# Anderson's bound from overlapping clusters, with boundary terms: 6 electrons in 5 orbitals of biacetyl with its C2–C4 bond stretched to 1.75 Å

Biacetyl (C₄H₆O₂, SMILES CC(=O)C(C)=O, with its heavy atoms numbered from the left), with its C2–C4 bond stretched from 1.54 to 1.75 Å. Bond lengths in Å: C4–O6 1.21. We keep 6 electrons in 5 atom-centred combinations of RHF/6-31G* orbitals, and freeze the other 40. They are 1 = sp(C2→C4), 2 = sp(C4→C2), 3 = p(C4), 4 = p(O6), 5 = p′(O6). Only the Coulomb integrals (pp|qq) and the larger exchange integrals (pq|pq) are kept, and the mean field of the others is included in h.

H = Σ h_pq E_pq + ½ Σ (pq|rs) (E_pq E_rs − δ_qr E_ps), where E_pq = a†_p↑ a_q↑ + a†_p↓ a_q↓. It is defined by these rounded integrals, in units of 10 millihartree, with h_pq = h_qp and (pq|rs) = (qp|rs) = (rs|pq). Any others are zero.
h11 = −199, h22 = −255, h33 = −239, h44 = −302, h55 = −303, h12 = −33, h15 = −4, h25 = 14, h34 = −18
(11|11) = 77, (11|22) = 45, (11|33) = 34, (11|44) = 23, (11|55) = 24, (22|22) = 76, (22|33) = 60, (22|44) = 35, (22|55) = 35, (33|33) = 64, (33|44) = 38, (33|55) = 37, (44|44) = 81, (44|55) = 71, (55|55) = 78
(23|23) = 6, (45|45) = 4

Proved bounds are rounded outwards, and the gaps between them come from the printed numbers. Means, estimates and other approximate numbers below are rounded one at a time, so a list of them can miss its exact total in the last digit, and one that shows as zero may just be small. The bounds and gains that are used to compare choices come from unrounded coefficients, so a proof with rounded ones can differ from them. Choices that are combined are tuned again together, so their gains do not simply add.

The aim is to bound the lowest energy E of 6 electrons from below. If H is a sum of terms H_c on small clusters, and each has the lowest level e_c, then every H_c − e_c is a sum of squares, and E ≥ Σ e_c. Let z1 = E_11 − 1 be the excess of electrons in orbital 1, S1 its spin, T12 = E_12 + E_21 a hop and P12 = (E_12² + E_21²)/2 a pair hop, and so on.

## A trial state

For an upper bound use a Gutzwiller state ψ. Start from the determinant with these molecular orbitals, given as unnormalized combinations of orbitals 1 to 5:
two electrons in each of (20, 17, 0, 0, 0), (0, 0, 3, 5, 0) and (1, −1, 0, 0, 10)
Expand it in occupations of the original orbitals, and multiply each term by g_p for every doubly occupied p, with g = (0.7, 0.95, 0.65, 0.65, 0.7).
Summing exactly over its determinants gives ⟨z⟩ ≈ (0.03, 0.03, −0.31, 0.31, 0.94) and E ≤ −1043.32.

## Making H short-ranged

Choose a few clusters so that every hop and exchange integral lies in one, preferring those whose couplings are strong and share an orbital: A = {1, 2, 3}, B = {1, 2, 5}, C = {2, 3, 4} and D = {3, 4, 5}. We allow at most four clusters of three orbitals, and stop sooner if an extra one would add little in that respect.
In terms of the z, H has the constant −901, the linear terms −34.5 z1 − 45 z2 − 41 z3 − 96.5 z4 − 99 z5, and the repulsion ½ Σ J_pq z_p z_q, with J_pq = (pp|qq) − ½ (pq|pq) for p ≠ q and J_pp = (pp|pp). An exchange integral also contributes (pq|pq)(P_pq − 2 S_p·S_q). The repulsion reaches beyond the clusters, so split it into a part that fits inside them and a long-ranged part W(z) that is a sum of squares when the charges add up to zero. The more is kept inside, the less is lost with W. Tuned numerically for clusters that share each term equally, and rounded, the part inside is
33.6 z1² + 18.6 z2² + 22.4 z3² + 8.9 z4² + 2.5 z5² + 20.8 z1 z2 + 30.2 z1 z3 − 14.3 z1 z5 + 39.6 z2 z3 − 1.5 z2 z4 − 17.4 z2 z5 − 3 z3 z4 − 6.6 z3 z5 + 4.8 z4 z5
Exact elimination shows that the rest, W, is nonnegative for charges that add up to zero. So W(z − m) ≥ 0 for m = (0, 0, −0.3, 0.3, 1), which is near ⟨z⟩ and has the same sum as z. Dropping that square leaves W(z) − W(z − m), which has at most a constant and terms that are linear in z. Since Σ z = 1, we can also take a tuned chemical potential μ = −11.2 from every linear term and put it in the constant, which matters because the number of electrons in a cluster is not fixed. Then
H ≥ −954.898 + 20.76 z1 + 24.33 z2 + 20.34 z3 − 14.44 z4 − 8.62 z5 + 33.6 z1² + 18.6 z2² + 22.4 z3² + 8.9 z4² + 2.5 z5² + 20.8 z1 z2 + 30.2 z1 z3 − 14.3 z1 z5 + 39.6 z2 z3 − 1.5 z2 z4 − 17.4 z2 z5 − 3 z3 z4 − 6.6 z3 z5 + 4.8 z4 z5 − 33 T12 − 4 T15 − 12 S2·S3 + 6 P23 + 14 T25 − 18 T34 − 8 S4·S5 + 4 P45

## Equal shares

Divide each term about equally among the clusters that contain it:
HA = 10.4 z1 + 8.1 z2 + 6.8 z3 + 16.8 z1² + 6.2 z2² + 7.5 z3² + 10.4 z1 z2 − 16.5 T12 + 30.2 z1 z3 + 19.8 z2 z3 − 6 S2·S3 + 3 P23
HB = 10.36 z1 + 8.1 z2 − 4.3 z5 + 16.8 z1² + 6.2 z2² + 1.3 z5² + 10.4 z1 z2 − 16.5 T12 − 14.3 z1 z5 − 4 T15 − 17.4 z2 z5 + 14 T25
HC = 8.13 z2 + 6.8 z3 − 7.2 z4 + 6.2 z2² + 7.5 z3² + 4.5 z4² + 19.8 z2 z3 − 6 S2·S3 + 3 P23 − 1.5 z2 z4 − 1.5 z3 z4 − 9 T34
HD = 6.74 z3 − 7.24 z4 − 4.32 z5 + 7.4 z3² + 4.4 z4² + 1.2 z5² − 1.5 z3 z4 − 9 T34 − 6.6 z3 z5 + 4.8 z4 z5 − 8 S4·S5 + 4 P45

| cluster | lowest level, rounded down, with its three best numbers of electrons |
| --- | --- |
| A | −27.45 with 2 (singlet); −27.49 with 3 (doublet); −14.69 with 4 (singlet) |
| B | −30.27 with 2 (singlet); −33.62 with 3 (doublet); −38.45 with 4 (singlet) |
| C | −15.19 with 2 (singlet); −15.2 with 3 (doublet); −15.17 with 4 (singlet) |
| D | −15.87 with 2 (singlet); −15.42 with 3 (doublet); −15.81 with 4 (singlet) |

So E ≥ −954.898 − 27.49 − 38.45 − 15.2 − 15.87 = −1051.908.

## Where the clusters disagree

The bound can be low because we dropped a square, or because the separate ground states of the clusters fail to fit together into one state of all the electrons. To fit, they must at least agree about the orbitals that they share. We compare seven types of operator on those orbitals: charges, squared charges, products of charges, hops, spin couplings, pair hops and hops times charges, by which we mean (z_p + z_q) T_pq. Here are the means in those ground states, for up to three operators of each type, on which they differ most.

| operator | in each cluster | in ψ |
| --- | --- | --- |
| z2 | 0.05 in A, 0.12 in B, −0.85 in C | 0.03 |
| z3 | 0.00 in A, 0.52 in C, −0.67 in D | −0.31 |
| z5 | 0.83 in B, −0.97 in D | 0.94 |
| z2² | 0.40 in A, 0.44 in B, 1.00 in C | 0.41 |
| z3² | 0.00 in A, 0.67 in C, 0.69 in D | 0.40 |
| z4² | 0.33 in C, 0.69 in D | 0.40 |
| z1 z2 | −0.40 in A, −0.34 in B | −0.37 |
| T12 | 1.95 in A, 1.80 in B | 1.90 |
| S1·S2 | −0.44 in A, −0.37 in B | −0.42 |
| P12 | 0.40 in A, 0.34 in B | 0.37 |
| (z1 + z2) T12 | 0.00 in A, 0.17 in B | 0.06 |
| z2 z3 | 0.00 in A, −0.67 in C | −0.01 |
| S2·S3 | 0.04 in A, 0.00 in C | 0.00 |
| P23 | 0.00 in A, −0.42 in C | 0.00 |
| z3 z4 | 0.00 in C, −0.66 in D | −0.40 |
| T34 | 0.92 in C, 1.46 in D | 1.77 |
| S3·S4 | 0.00 in C, −0.23 in D | −0.45 |
| P34 | 0.00 in C, 0.19 in D | 0.25 |
| (z3 + z4) T34 | 0.85 in C, 0.00 in D | 0.00 |

Adding x times an operator to one cluster and taking it from another leaves the sum unchanged. To first order it raises the bound by x times the difference of the means, so it should be added where its mean is larger. But that holds only until another level of a cluster becomes its lowest, which can be almost at once, as tuning μ tends to leave two levels nearly tied. So the means are only a guide. Even operators that aren't in H can be moved.

Here is the bound when some types of operator may be moved in the best way, with μ and the split of the repulsion tuned again each time (computed, not proved). With exactly equal shares it is about −1051.76, and all the types together would give about −1044.89. To find which of them matter, add them one at a time, best first. Stop at four, or once all the rest would gain less than 1 millihartree or 8% of the remaining gap to the upper bound. Besides rounding, two things can make a proof fall short of these bounds: its tuning favours small coefficients, and leaves W a safety margin.

Alone: charges, −1045.85; squared charges, −1049.41; products of charges, −1050.50; hops, −1051.07; spin couplings, −1050.68; pair hops, −1051.41; hops times charges, −1050.59. Take the charges.

Adding next: squared charges, −1045.62; products of charges, −1045.77; hops, −1045.84; spin couplings, −1045.83; pair hops, −1045.82; hops times charges, −1045.84. Take the squared charges.

Adding next: products of charges, −1045.61; hops, −1045.36; spin couplings, −1045.57; pair hops, −1045.47; hops times charges, −1045.62. Take the hops.

Adding next: products of charges, −1045.29; spin couplings, −1045.15; pair hops, −1045.29; hops times charges, −1045.34. Take the spin couplings.

## A second bound

Tuned again for that choice, and rounded, the part inside is
20.7 z1² + 10.7 z2² + 11.6 z3² + 35.2 z4² + 15.7 z5² − 4.1 z1 z3 − 16.9 z1 z5 + 9.4 z2 z3 + 2.5 z2 z4 − 15.5 z2 z5 + 12.4 z3 z4 − 6.5 z3 z5 + 40.5 z4 z5
Exact elimination shows that the new W is also nonnegative for charges that add up to zero. With the same m, and μ = −0.9,
H ≥ −920.709 + 2.77 z1 + 1.87 z2 − 1.16 z3 − 71.6 z4 − 56 z5 + 20.7 z1² + 10.7 z2² + 11.6 z3² + 35.2 z4² + 15.7 z5² − 4.1 z1 z3 − 16.9 z1 z5 + 9.4 z2 z3 + 2.5 z2 z4 − 15.5 z2 z5 + 12.4 z3 z4 − 6.5 z3 z5 + 40.5 z4 z5 − 33 T12 − 4 T15 − 12 S2·S3 + 6 P23 + 14 T25 − 18 T34 − 8 S4·S5 + 4 P45

Letting the charges, squared charges, hops and spin couplings move, and rounding, gives
HA = −22 z1 − 19.4 z2 + 0.5 z3 + 11.5 z1² + 7.2 z2² + 0.5 z3² − 20.4 T12 − 4.1 z1 z3 + 4.7 z2 z3 − 8.2 S2·S3 + 3 P23
HB = 24.77 z1 + 20.5 z2 − 22 z5 + 9.2 z1² + 3.2 z2² + 7.8 z5² − 12.6 T12 − 16.9 z1 z5 − 4 T15 − 15.5 z2 z5 + 14 T25
HC = 0.77 z2 + 2.3 z3 − 1.5 z4 + 0.3 z2² + 3.7 z3² + 0.5 z4² + 4.7 z2 z3 − 3.8 S2·S3 + 3 P23 + 2.5 z2 z4 + 6.2 z3 z4 − 2.5 T34 + 9.4 S3·S4
HD = −3.96 z3 − 70.1 z4 − 34 z5 + 7.4 z3² + 34.7 z4² + 7.9 z5² + 6.2 z3 z4 − 15.5 T34 − 9.4 S3·S4 − 6.5 z3 z5 + 40.5 z4 z5 − 8 S4·S5 + 4 P45

| cluster | lowest level, rounded down, with its three best numbers of electrons |
| --- | --- |
| A | −32.83 with 2 (singlet); −32.83 with 3 (doublet); −32.78 with 4 (triplet) |
| B | −39.96 with 2 (singlet); −39.57 with 3 (doublet); −39.94 with 4 (singlet) |
| C | −10.75 with 2 (singlet); −10.76 with 3 (doublet); −10.73 with 4 (singlet) |
| D | −41.05 with 3 (doublet); −41.11 with 4 (singlet); −41.11 with 5 (doublet) |

So E ≥ −920.709 − 32.83 − 39.96 − 10.76 − 41.11 = −1045.369.

The lower bound is at most 2.05 below the upper bound. Evaluating each nonnegative part in ψ shows where that slack lies.

| part | slack |
| --- | --- |
| the dropped square W(z − m) | 0.08 |
| cluster A, above its lowest level | 0.42 |
| cluster B, above its lowest level | 0.34 |
| cluster C, above its lowest level | 0.25 |
| cluster D, above its lowest level | 0.96 |

## Result

So, rounding outwards, −1045.37 ≤ E ≤ −1043.32 is proved for this Hamiltonian. The window is 2.05 wide (about 20 millihartree). Diagonalizing in floating point gives E ≈ −1044.08, which isn't part of the proof.

# The same method for 6 electrons in 5 orbitals of biacetyl with its C2–C4 bond stretched to 2.00 Å

Biacetyl (C₄H₆O₂, SMILES CC(=O)C(C)=O, with its heavy atoms numbered from the left), with its C2–C4 bond stretched from 1.54 to 2.00 Å. Bond lengths in Å: C4–O6 1.20. We keep 6 electrons in 5 atom-centred combinations of RHF/6-31G* orbitals, and freeze the other 40. They are 1 = sp(C2→C4), 2 = sp(C4→C2), 3 = p(C4), 4 = p(O6), 5 = p′(O6). Only the Coulomb integrals (pp|qq) and the larger exchange integrals (pq|pq) are kept, and the mean field of the others is included in h.

H = Σ h_pq E_pq + ½ Σ (pq|rs) (E_pq E_rs − δ_qr E_ps), where E_pq = a†_p↑ a_q↑ + a†_p↓ a_q↓. It is defined by these rounded integrals, in units of 10 millihartree, with h_pq = h_qp and (pq|rs) = (qp|rs) = (rs|pq). Any others are zero.
h11 = −183, h22 = −245, h33 = −233, h44 = −300, h55 = −300, h12 = −24, h15 = −4, h25 = 14, h34 = −18
(11|11) = 71, (11|22) = 39, (11|33) = 30, (11|44) = 21, (11|55) = 22, (22|22) = 70, (22|33) = 57, (22|44) = 34, (22|55) = 35, (33|33) = 64, (33|44) = 38, (33|55) = 37, (44|44) = 81, (44|55) = 72, (55|55) = 78
(23|23) = 6, (45|45) = 4

The aim is to bound the lowest energy E of 6 electrons from below.

## A trial state

For an upper bound use a Gutzwiller state ψ. Start from the determinant with these molecular orbitals, given as unnormalized combinations of orbitals 1 to 5:
two electrons in each of (50, 40, 0, 0, −1), (0, 0, 31, 50, 0) and (7, −6, 0, 0, 50)
Expand it in occupations of the original orbitals, and multiply each term by g_p for every doubly occupied p, with g = (0.6, 0.9, 0.65, 0.65, 0.65).
Summing exactly over its determinants gives ⟨z⟩ ≈ (0.06, 0.04, −0.29, 0.29, 0.90) and E ≤ −1004.75.

## Making H short-ranged

Choose a few clusters so that every hop and exchange integral lies in one, preferring those whose couplings are strong and share an orbital: A = {1, 2, 3}, B = {1, 2, 5}, C = {2, 3, 4} and D = {3, 4, 5}. We allow at most four clusters of three orbitals, and stop sooner if an extra one would add little in that respect.
In terms of the z, H has the constant −881, the linear terms −35.5 z1 − 48 z2 − 42 z3 − 96.5 z4 − 97 z5, and the repulsion ½ Σ J_pq z_p z_q, with J_pq = (pp|qq) − ½ (pq|pq) for p ≠ q and J_pp = (pp|pp). An exchange integral also contributes (pq|pq)(P_pq − 2 S_p·S_q). The repulsion reaches beyond the clusters, so split it into a part that fits inside them and a long-ranged part W(z) that is a sum of squares when the charges add up to zero. Tuned numerically for clusters that share each term equally, and rounded, the part inside is
32.9 z1² + 16.2 z2² + 21.6 z3² + 6.3 z4² + 4.2 z5² + 17.8 z1 z2 + 24.9 z1 z3 − 11.7 z1 z5 + 34.3 z2 z3 − 0.9 z2 z4 − 13.8 z2 z5 − 5.2 z3 z4 − 7.4 z3 z5 + 5.3 z4 z5
Exact elimination shows that the rest, W, is nonnegative for charges that add up to zero. So W(z − m) ≥ 0 for m = (0.1, 0, −0.3, 0.3, 0.9), which is near ⟨z⟩ and has the same sum as z. Dropping that square leaves W(z) − W(z − m), which has at most a constant and terms that are linear in z. Since Σ z = 1, we can also take a tuned chemical potential μ = −15.4 from every linear term and put it in the constant, which matters because the number of electrons in a cluster is not fixed. Then
H ≥ −933.731 + 15.52 z1 + 18 z2 + 20.59 z3 − 13.21 z4 − 9.5 z5 + 32.9 z1² + 16.2 z2² + 21.6 z3² + 6.3 z4² + 4.2 z5² + 17.8 z1 z2 + 24.9 z1 z3 − 11.7 z1 z5 + 34.3 z2 z3 − 0.9 z2 z4 − 13.8 z2 z5 − 5.2 z3 z4 − 7.4 z3 z5 + 5.3 z4 z5 − 24 T12 − 4 T15 − 12 S2·S3 + 6 P23 + 14 T25 − 18 T34 − 8 S4·S5 + 4 P45

## Equal shares

Divide each term about equally among the clusters that contain it:
HA = 7.8 z1 + 6 z2 + 6.9 z3 + 16.4 z1² + 5.4 z2² + 7.2 z3² + 8.9 z1 z2 − 12 T12 + 24.9 z1 z3 + 17.1 z2 z3 − 6 S2·S3 + 3 P23
HB = 7.72 z1 + 6 z2 − 4.8 z5 + 16.5 z1² + 5.4 z2² + 2.1 z5² + 8.9 z1 z2 − 12 T12 − 11.7 z1 z5 − 4 T15 − 13.8 z2 z5 + 14 T25
HC = 6 z2 + 6.9 z3 − 6.6 z4 + 5.4 z2² + 7.2 z3² + 3.1 z4² + 17.2 z2 z3 − 6 S2·S3 + 3 P23 − 0.9 z2 z4 − 2.6 z3 z4 − 9 T34
HD = 6.79 z3 − 6.61 z4 − 4.7 z5 + 7.2 z3² + 3.2 z4² + 2.1 z5² − 2.6 z3 z4 − 9 T34 − 7.4 z3 z5 + 5.3 z4 z5 − 8 S4·S5 + 4 P45

| cluster | lowest level, rounded down, with its three best numbers of electrons |
| --- | --- |
| A | −18.68 with 2 (singlet); −18.64 with 3 (doublet); −5.5 with 4 (singlet) |
| B | −22.36 with 2 (singlet); −27.58 with 3 (doublet); −30.81 with 4 (singlet) |
| C | −13.68 with 2 (singlet); −15.29 with 3 (doublet); −15.33 with 4 (singlet) |
| D | −15.33 with 2 (singlet); −15.35 with 3 (doublet); −15.33 with 4 (singlet) |

So E ≥ −933.731 − 18.68 − 30.81 − 15.33 − 15.35 = −1013.901.

## Where the clusters disagree

The bound can be low because we dropped a square, or because the separate ground states of the clusters fail to fit together into one state of all the electrons. Here are the means in those ground states, for up to three operators of each type, on which they differ most.

| operator | in each cluster | in ψ |
| --- | --- | --- |
| z2 | −0.15 in A, 0.13 in B, 0.71 in C | 0.04 |
| z3 | −0.96 in A, −0.52 in C, −0.34 in D | −0.29 |
| z5 | 0.76 in B, 0.00 in D | 0.90 |
| z2² | 0.40 in A, 0.44 in B, 1.00 in C | 0.38 |
| z3² | 1.00 in A, 0.82 in C, 0.44 in D | 0.39 |
| z5² | 0.77 in B, 0.00 in D | 0.90 |
| z1 z2 | −0.36 in A, −0.29 in B | −0.31 |
| T12 | 1.89 in A, 1.71 in B | 1.81 |
| S1·S2 | −0.45 in A, −0.36 in B | −0.44 |
| P12 | 0.36 in A, 0.29 in B | 0.31 |
| (z1 + z2) T12 | 0.00 in A, 0.22 in B | 0.10 |
| z2 z3 | 0.11 in A, −0.81 in C | −0.01 |
| P23 | −0.10 in A, −0.62 in C | 0.00 |
| z3 z4 | −0.53 in C, −0.44 in D | −0.39 |
| T34 | 1.07 in C, 1.77 in D | 1.78 |
| S3·S4 | −0.14 in C, −0.40 in D | −0.46 |
| P34 | 0.12 in C, 0.28 in D | 0.26 |

Here is the bound when some types of operator may be moved in the best way, with μ and the split of the repulsion tuned again each time (computed, not proved). With exactly equal shares it is about −1013.70, and all the types together would give about −1006.91.

Alone: charges, −1008.09; squared charges, −1011.92; products of charges, −1012.48; hops, −1012.94; spin couplings, −1012.50; pair hops, −1013.25; hops times charges, −1012.75. Take the charges.

Adding next: squared charges, −1007.86; products of charges, −1008.05; hops, −1008.02; spin couplings, −1008.08; pair hops, −1008.06; hops times charges, −1008.07. Take the squared charges.

Adding next: products of charges, −1007.85; hops, −1007.40; spin couplings, −1007.79; pair hops, −1007.67; hops times charges, −1007.85. Take the hops.

Adding next: products of charges, −1007.31; spin couplings, −1007.18; pair hops, −1007.34; hops times charges, −1007.39. Take the spin couplings.

## A second bound

Tuned again for that choice, and rounded, the part inside is
19.7 z1² + 8 z2² + 13.1 z3² + 35.2 z4² + 15.7 z5² − 3.7 z1 z2 − 4.6 z1 z3 − 17 z1 z5 + 8.2 z2 z3 + 1.8 z2 z4 − 15.2 z2 z5 + 13.9 z3 z4 − 5.1 z3 z5 + 41.5 z4 z5
Exact elimination shows that the new W is also nonnegative for charges that add up to zero. With the same m, and μ = −3.2,
H ≥ −902.67 + 1.88 z1 + 0.57 z2 − 1.56 z3 − 69.6 z4 − 52.04 z5 + 19.7 z1² + 8 z2² + 13.1 z3² + 35.2 z4² + 15.7 z5² − 3.7 z1 z2 − 4.6 z1 z3 − 17 z1 z5 + 8.2 z2 z3 + 1.8 z2 z4 − 15.2 z2 z5 + 13.9 z3 z4 − 5.1 z3 z5 + 41.5 z4 z5 − 24 T12 − 4 T15 − 12 S2·S3 + 6 P23 + 14 T25 − 18 T34 − 8 S4·S5 + 4 P45

Letting the charges, squared charges, hops and spin couplings move, and rounding, gives
HA = −16.9 z1 − 14 z2 + 0.6 z3 + 11.2 z1² + 6.2 z2² + 0.6 z3² − 1.9 z1 z2 − 15.4 T12 − 4.6 z1 z3 + 4.1 z2 z3 − 6.1 S2·S3 + 3 P23
HB = 18.78 z1 + 13.8 z2 − 19.5 z5 + 8.5 z1² + 1.5 z2² + 7.5 z5² − 1.8 z1 z2 − 8.6 T12 − 17 z1 z5 − 4 T15 − 15.2 z2 z5 + 14 T25
HC = 0.77 z2 + 1.4 z3 − 1.5 z4 + 0.3 z2² + 3.8 z3² − 4.6 z4² + 4.1 z2 z3 − 5.9 S2·S3 + 3 P23 + 1.8 z2 z4 + 7 z3 z4 − 2 T34 + 15.5 S3·S4
HD = −3.56 z3 − 68.1 z4 − 32.54 z5 + 8.7 z3² + 39.8 z4² + 8.2 z5² + 6.9 z3 z4 − 16 T34 − 15.5 S3·S4 − 5.1 z3 z5 + 41.5 z4 z5 − 8 S4·S5 + 4 P45

| cluster | lowest level, rounded down, with its three best numbers of electrons |
| --- | --- |
| A | −22.94 with 2 (singlet); −22.99 with 3 (doublet); −22.92 with 4 (triplet) |
| B | −31.92 with 2 (singlet); −31.93 with 3 (doublet); −31.99 with 4 (singlet) |
| C | −14.71 with 2 (singlet); −14.73 with 3 (doublet); −14.77 with 4 (singlet) |
| D | −34.98 with 2 (singlet); −35.02 with 4 (triplet); −35.03 with 5 (doublet) |

So E ≥ −902.67 − 22.99 − 31.99 − 14.77 − 35.03 = −1007.45.

The lower bound is at most 2.70 below the upper bound.

| part | slack |
| --- | --- |
| the dropped square W(z − m) | 0.07 |
| cluster A, above its lowest level | 0.47 |
| cluster B, above its lowest level | 0.38 |
| cluster C, above its lowest level | 0.35 |
| cluster D, above its lowest level | 1.43 |

## Result

So −1007.45 ≤ E ≤ −1004.75 is proved for this Hamiltonian. The window is 2.70 wide (about 27 millihartree). Diagonalizing in floating point gives E ≈ −1005.81, which isn't part of the proof.

# The same method for 6 electrons in 5 orbitals of biacetyl with its C2–C4 bond stretched to 2.70 Å

Biacetyl (C₄H₆O₂, SMILES CC(=O)C(C)=O, with its heavy atoms numbered from the left), with its C2–C4 bond stretched from 1.54 to 2.70 Å. Bond lengths in Å: C4–O6 1.21. We keep 6 electrons in 5 atom-centred combinations of RHF/6-31G* orbitals, and freeze the other 40. They are 1 = sp(C2→C4), 2 = sp(C4→C2), 3 = p(C4), 4 = p(O6), 5 = p′(O6). Only the Coulomb integrals (pp|qq) and the larger exchange integrals (pq|pq) are kept, and the mean field of the others is included in h.

H = Σ h_pq E_pq + ½ Σ (pq|rs) (E_pq E_rs − δ_qr E_ps), where E_pq = a†_p↑ a_q↑ + a†_p↓ a_q↓. It is defined by these rounded integrals, in units of 10 millihartree, with h_pq = h_qp and (pq|rs) = (qp|rs) = (rs|pq). Any others are zero.
h11 = −149, h22 = −223, h33 = −219, h44 = −294, h55 = −294, h12 = −12, h15 = −3, h25 = 13, h34 = −18
(11|11) = 60, (11|22) = 29, (11|33) = 23, (11|44) = 17, (11|55) = 18, (22|22) = 60, (22|33) = 53, (22|44) = 33, (22|55) = 34, (33|33) = 63, (33|44) = 38, (33|55) = 37, (44|44) = 81, (44|55) = 72, (55|55) = 78
(23|23) = 4, (45|45) = 4

The aim is to bound the lowest energy E of 6 electrons from below.

## A trial state

For an upper bound use a Gutzwiller state ψ. Start from the determinant with these molecular orbitals, given as unnormalized combinations of orbitals 1 to 5:
two electrons in each of (50, 31, 0, 0, −3), (0, 0, 29, 50, 0) and (9, −8, 0, 0, 50)
Expand it in occupations of the original orbitals, and multiply each term by g_p for every doubly occupied p, with g = (0.35, 0.9, 0.65, 0.7, 0.6).
Summing exactly over its determinants gives ⟨z⟩ ≈ (0.06, 0.09, −0.37, 0.37, 0.85) and E ≤ −931.29.

## Making H short-ranged

Choose a few clusters so that every hop and exchange integral lies in one, preferring those whose couplings are strong and share an orbital: A = {1, 2, 5}, B = {2, 3, 4}, C = {2, 3, 5} and D = {3, 4, 5}. We allow at most four clusters of three orbitals, and stop sooner if an extra one would add little in that respect.
In terms of the z, H has the constant −829, the linear terms −32 z1 − 46 z2 − 38.5 z3 − 95.5 z4 − 96 z5, and the repulsion ½ Σ J_pq z_p z_q, with J_pq = (pp|qq) − ½ (pq|pq) for p ≠ q and J_pp = (pp|pp). An exchange integral also contributes (pq|pq)(P_pq − 2 S_p·S_q). The repulsion reaches beyond the clusters, so split it into a part that fits inside them and a long-ranged part W(z) that is a sum of squares when the charges add up to zero. Tuned numerically for clusters that share each term equally, and rounded, the part inside is
22.3 z1² + 6.3 z2² + 11.7 z3² + 9.4 z4² + 10 z5² − 2.3 z1 z2 − 9.5 z1 z5 + 12.5 z2 z3 + 1.2 z2 z4 − 8.7 z2 z5 − 6.3 z3 z4 − 10.9 z3 z5 + 12.7 z4 z5
Exact elimination shows that the rest, W, is nonnegative for charges that add up to zero. So W(z − m) ≥ 0 for m = (0.1, 0.1, −0.4, 0.4, 0.8), which is near ⟨z⟩ and has the same sum as z. Dropping that square leaves W(z) − W(z − m), which has at most a constant and terms that are linear in z. Since Σ z = 1, we can also take a tuned chemical potential μ = −10.2 from every linear term and put it in the constant, which matters because the number of electrons in a cluster is not fixed. Then
H ≥ −867.559 + 2.47 z1 + 3.55 z2 + 18.05 z3 − 27.42 z4 − 28.62 z5 + 22.3 z1² + 6.3 z2² + 11.7 z3² + 9.4 z4² + 10 z5² − 2.3 z1 z2 − 9.5 z1 z5 + 12.5 z2 z3 + 1.2 z2 z4 − 8.7 z2 z5 − 6.3 z3 z4 − 10.9 z3 z5 + 12.7 z4 z5 − 12 T12 − 3 T15 − 8 S2·S3 + 4 P23 + 13 T25 − 18 T34 − 8 S4·S5 + 4 P45

## Equal shares

Divide each term about equally among the clusters that contain it:
HA = 2.47 z1 + 1.2 z2 − 9.5 z5 + 22.3 z1² + 2.1 z2² + 3.3 z5² − 2.3 z1 z2 − 12 T12 − 9.5 z1 z5 − 3 T15 − 4.3 z2 z5 + 6.5 T25
HB = 1.2 z2 + 6 z3 − 13.7 z4 + 2.1 z2² + 3.9 z3² + 4.7 z4² + 6.3 z2 z3 − 4 S2·S3 + 2 P23 + 1.2 z2 z4 − 3.1 z3 z4 − 9 T34
HC = 1.15 z2 + 6 z3 − 9.5 z5 + 2.1 z2² + 3.9 z3² + 3.3 z5² + 6.2 z2 z3 − 4 S2·S3 + 2 P23 − 4.4 z2 z5 + 6.5 T25 − 5.5 z3 z5
HD = 6.05 z3 − 13.72 z4 − 9.62 z5 + 3.9 z3² + 4.7 z4² + 3.4 z5² − 3.2 z3 z4 − 9 T34 − 5.4 z3 z5 + 12.7 z4 z5 − 8 S4·S5 + 4 P45

| cluster | lowest level, rounded down, with its three best numbers of electrons |
| --- | --- |
| A | −17.36 with 3 (doublet); −24.29 with 4 (singlet); −14.39 with 5 (doublet) |
| B | −15.21 with 2 (singlet); −18.63 with 3 (doublet); −18.66 with 4 (singlet) |
| C | −11.14 with 2 (singlet); −11.13 with 3 (doublet); −11.13 with 4 (singlet) |
| D | −19.25 with 2 (singlet); −18.76 with 3 (doublet); −19.41 with 4 (singlet) |

So E ≥ −867.559 − 24.29 − 18.66 − 11.14 − 19.41 = −941.059.

## Where the clusters disagree

The bound can be low because we dropped a square, or because the separate ground states of the clusters fail to fit together into one state of all the electrons. Here are the means in those ground states, for up to three operators of each type, on which they differ most.

| operator | in each cluster | in ψ |
| --- | --- | --- |
| z2 | 0.06 in A, 0.95 in B, 0.04 in C | 0.09 |
| z3 | −0.62 in B, −1.00 in C, −0.03 in D | −0.37 |
| z5 | 0.85 in A, −0.04 in C, 0.99 in D | 0.85 |
| z2² | 0.34 in A, 1.00 in B, 0.33 in C | 0.31 |
| z3² | 0.71 in B, 1.00 in C, 0.35 in D | 0.44 |
| z5² | 0.85 in A, 0.33 in C, 1.00 in D | 0.85 |
| z2 z3 | −0.68 in B, −0.04 in C | −0.03 |
| P23 | −0.27 in B, −0.02 in C | 0.00 |
| z2 z5 | −0.05 in A, −0.33 in C | −0.01 |
| T25 | −0.76 in A, −1.87 in C | −0.74 |
| S2·S5 | −0.03 in A, −0.50 in C | −0.03 |
| P25 | 0.03 in A, 0.32 in C | 0.02 |
| (z2 + z5) T25 | −0.52 in A, 0.00 in C | −0.52 |
| z3 z4 | −0.65 in B, −0.34 in D | −0.44 |
| T34 | 1.43 in B, 1.90 in D | 1.76 |
| S3·S4 | −0.22 in B, −0.49 in D | −0.42 |
| P34 | 0.19 in B, 0.35 in D | 0.25 |

Here is the bound when some types of operator may be moved in the best way, with μ and the split of the repulsion tuned again each time (computed, not proved). With exactly equal shares it is about −940.96, and all the types together would give about −933.38.

Alone: charges, −935.04; squared charges, −938.53; products of charges, −939.55; hops, −940.18; spin couplings, −939.03; pair hops, −940.06; hops times charges, −940.21. Take the charges.

Adding next: squared charges, −934.58; products of charges, −934.67; hops, −934.96; spin couplings, −934.52; pair hops, −934.92; hops times charges, −934.92. Take the spin couplings.

Adding next: squared charges, −934.09; products of charges, −934.18; hops, −934.42; pair hops, −934.44; hops times charges, −934.52. Take the squared charges.

Adding next: products of charges, −934.02; hops, −933.92; pair hops, −933.96; hops times charges, −933.93. Take the hops.

## A second bound

Tuned again for that choice, and rounded, the part inside is
32.1 z1² + 6.2 z2² + 6.3 z3² + 21.3 z4² + 6.5 z5² + 7.5 z1 z2 − 12.2 z1 z5 + 2.1 z2 z3 − 9.9 z2 z4 − 22.1 z2 z5 − 6.3 z3 z4 − 20.6 z3 z5 + 18.4 z4 z5
Exact elimination shows that the new W is also nonnegative for charges that add up to zero. With the same m, and μ = −2.1,
H ≥ −856.852 − 6.41 z1 + 5.49 z2 + 14.43 z3 − 48.49 z4 − 35.67 z5 + 32.1 z1² + 6.2 z2² + 6.3 z3² + 21.3 z4² + 6.5 z5² + 7.5 z1 z2 − 12.2 z1 z5 + 2.1 z2 z3 − 9.9 z2 z4 − 22.1 z2 z5 − 6.3 z3 z4 − 20.6 z3 z5 + 18.4 z4 z5 − 12 T12 − 3 T15 − 8 S2·S3 + 4 P23 + 13 T25 − 18 T34 − 8 S4·S5 + 4 P45

Letting the charges, spin couplings, squared charges and hops move, and rounding, gives
HA = −6.41 z1 − 4.2 z2 + 1.5 z5 + 32.1 z1² + 3.6 z2² − 3 z5² + 7.5 z1 z2 − 12 T12 − 12.2 z1 z5 − 3 T15 − 11.1 z2 z5 + 3 T25 + 14.4 S2·S5
HB = 3.8 z2 − 0.9 z3 − 12.2 z4 + 1.8 z2² + 1.3 z3² + 3 z4² + 1.1 z2 z3 − 6.7 S2·S3 + 2 P23 − 9.9 z2 z4 − 3.1 z3 z4 − 6.9 T34 + 7.3 S3·S4
HC = 5.89 z2 + 8.7 z3 − 17.1 z5 + 0.8 z2² + 0.9 z3² + 4.6 z5² + z2 z3 − 1.3 S2·S3 + 2 P23 − 11 z2 z5 + 10 T25 − 14.4 S2·S5 − 10.3 z3 z5 + 6.1 S3·S5
HD = 6.63 z3 − 36.29 z4 − 20.07 z5 + 4.1 z3² + 18.3 z4² + 4.9 z5² − 3.2 z3 z4 − 11.1 T34 − 7.3 S3·S4 − 10.3 z3 z5 − 6.1 S3·S5 + 18.4 z4 z5 − 8 S4·S5 + 4 P45

| cluster | lowest level, rounded down, with its three best numbers of electrons |
| --- | --- |
| A | −18.3 with 2 (singlet); −18.26 with 4 (singlet); −18.31 with 5 (doublet) |
| B | −16.28 with 2 (singlet); −16.29 with 3 (doublet); −16.23 with 4 (singlet) |
| C | −16.89 with 2 (singlet); −16.88 with 3 (doublet); −16.82 with 4 (triplet) |
| D | −25.87 with 2 (singlet); −25.9 with 3 (doublet); −25.86 with 5 (doublet) |

So E ≥ −856.852 − 18.31 − 16.29 − 16.89 − 25.9 = −934.242.

The lower bound is at most 2.96 below the upper bound.

| part | slack |
| --- | --- |
| the dropped square W(z − m) | 0.10 |
| cluster A, above its lowest level | 0.19 |
| cluster B, above its lowest level | 0.80 |
| cluster C, above its lowest level | 0.73 |
| cluster D, above its lowest level | 1.13 |
| rounding of the total and of the rows above | 0.01 |

## Result

So, rounding outwards, −934.25 ≤ E ≤ −931.29 is proved for this Hamiltonian. The window is 2.96 wide (about 30 millihartree). Diagonalizing in floating point gives E ≈ −932.74, which isn't part of the proof.